Bose–Bose mixture on the zigzag chain at filling 1/2 + 1/2

Each site of the infinite zigzag chain (short bonds join i to i + 1, and long bonds i to i + 2) holds any number of bosons a and b, with n = n_a + n_b. A site has 2 short bonds and 2 long bonds.
H = −Σ_short K_ij − ¼ Σ_long K_ij + Σ u_i, with K_ij = a_i†a_j + ¼b_i†b_j + h.c. and u = (5/2)n_a(n_a − 1) + 5n_b(n_b − 1) − (5/4)n_a n_b.
Bound e, the lowest energy per site at mean density ⟨n_a⟩ = 1/2 and ⟨n_b⟩ = 1/2.

Bounds and percentage ranges are rounded outwards (lower ends down, upper ends up), and the tail's coefficients down. Gaps and other percentages come from the printed numbers.

Anderson's bound writes H as a sum of overlapping cluster Hamiltonians h, each at least its lowest level. A chemical potential handles the density: replacing u by v = u + 1.2n_a + 0.8n_b shifts e by 1. Each h conserves N = Σ n, so small N can be diagonalized (levels at or near the minimum are rounded down, to certified floors). For the tail of large N, h is bounded by a sum of one-site floors, since K_ij ≤ κ_i + κ_j with κ = n_a + ¼n_b, and minimizing over the composition gives u ≥ (155/112)n² − (5/2)n_a − 5n_b. Of the coefficients of n_a and n_b, the lower is used for n.
A short bond has h = −K₁₂ + 0.4(v₁ + v₂). On |a, b⟩, |ab, 0⟩ (symmetrized) it is [0.8, −5/4; −5/4, 0.3]. For N = 0…6 the lowest levels, with their (N_a, N_b), are 0, −0.52 (1, 0), −0.7248 (1, 1), −0.7247 (2, 1), −0.698 (2, 2), 0.054 (3, 2), 1.753 (4, 2). For whole n the floor is (31/56)n² − 1.93n ≥ 2n − 6.8629 on each end, so h ≥ 2N − 13.7258, which is at least 0.2742 from N = 7 on.
A long bond has 1/4 times the h of a short bond.
So e ≥ −1 − 0.7248 − 0.1812 ≥ −1.906.

Trial states bound e from above. The best Gutzwiller product of one-site states that was found has probabilities P(0), P(1), … ≈ 0.314, 0.398, 0.261, 0.026, 0.001, <0.001, … with |⟨a⟩| = 0.66 and |⟨b⟩| = 0.52. From its unrounded amplitudes, on-site energy −0.1718 and hopping −1.246 give e ≤ −1.417. Products of clusters of 2 sites, holding 1/2 of the short bonds, give −1.445. Matrix-product states of bond dimension 2, 4 and 8 give −1.485, −1.512 and −1.520.

In the table, a cluster's bonds first have equal weights within a class, each with its share of its ends. Then each u, n_a, n_b and bond gets its own weight. The chemical potential is optimized for every entry. Sectors up to the listed N are certified one by one, on symmetric states, which hold the lowest level by Perron–Frobenius. Gaps from the reweighted bounds to −1.520 are relative to T = 1.30, the size of the hopping energy in the matrix-product state.
clusters | sites | N ≤ | states in the largest sector | e ≥ (equal) | e ≥ (reweighted) | gap | seconds
bonds | 2, 2 | 18 | 50 | −1.906 | −1.906 | 30% | 2
pairs of adjacent bonds of one class | 3, 3 | 11 | 300 | −1.679 | −1.675 | 12% | 3
triangles | 3 | 11 | 300 | −1.666 | −1.666 | 11% | 1
two triangles on one bond | 4 | 14 | 7200 | −1.637 | −1.629 | 8.4% | 9

Once averaged over the lattice's symmetries, a state has the same ⟨n⟩, ⟨u⟩ and ⟨K⟩ throughout each class, and reweighting exploits that. The optimum of the equally weighted two triangles on one bond has these uncertified averages:
part | averages | its best share of the class's u or K
α: 2 sites of degree 2 | ⟨n⟩ = 1.00, ⟨u⟩ = −0.285 | 0.24
β: 2 sites of degree 3 | ⟨n⟩ = 1.00, ⟨u⟩ = −0.247 | 0.76
2 short bonds α–β | ⟨K⟩ = 1.14 | 0.50
2 long bonds α–β | ⟨K⟩ = 1.04 | 1.00
1 short bond β–β | ⟨K⟩ = 1.07 | 0.50
After reweighting, ⟨u⟩ = −0.255 to −0.254 on sites, ⟨K⟩ = 1.11 on short bonds and ⟨K⟩ = 1.07 on long bonds. Leaving the weights of n, of u or of the bonds unoptimized gives −1.634, −1.633 or −1.636. With all weights free, also making equivalent sites agree on every P(n) up to n = 4 adds nothing visible. At the reweighted optimum (−1.629) the 4-site cluster has N = 4, and P(n) ≈ 0.309, 0.399, 0.276, 0.016, <0.001, … on a site of degree 3, against 0.312, 0.397, 0.271, 0.020, <0.001, … in the matrix-product state. Thus −1.629 ≤ e ≤ −1.520, and the Gutzwiller bound is too high by 7.9% to 17% of T.

With the hopping scaled by s, using reweighted triangles:
s | e ≥ | Gutzwiller e ≤
1/4 | −0.737 | −0.643
1/2 | −1.005 | −0.843
3/4 | −1.325 | −1.115
5/4 | −2.017 | −1.736
3/2 | −2.375 | −2.065
2 | −3.104 | −2.744
As e is concave in s, the true hopping energy at s = 1 is at least (−3.104 + 1.52)/1 = −1.584 and at most (−1.52 + 0.737)/0.75 = −1.044.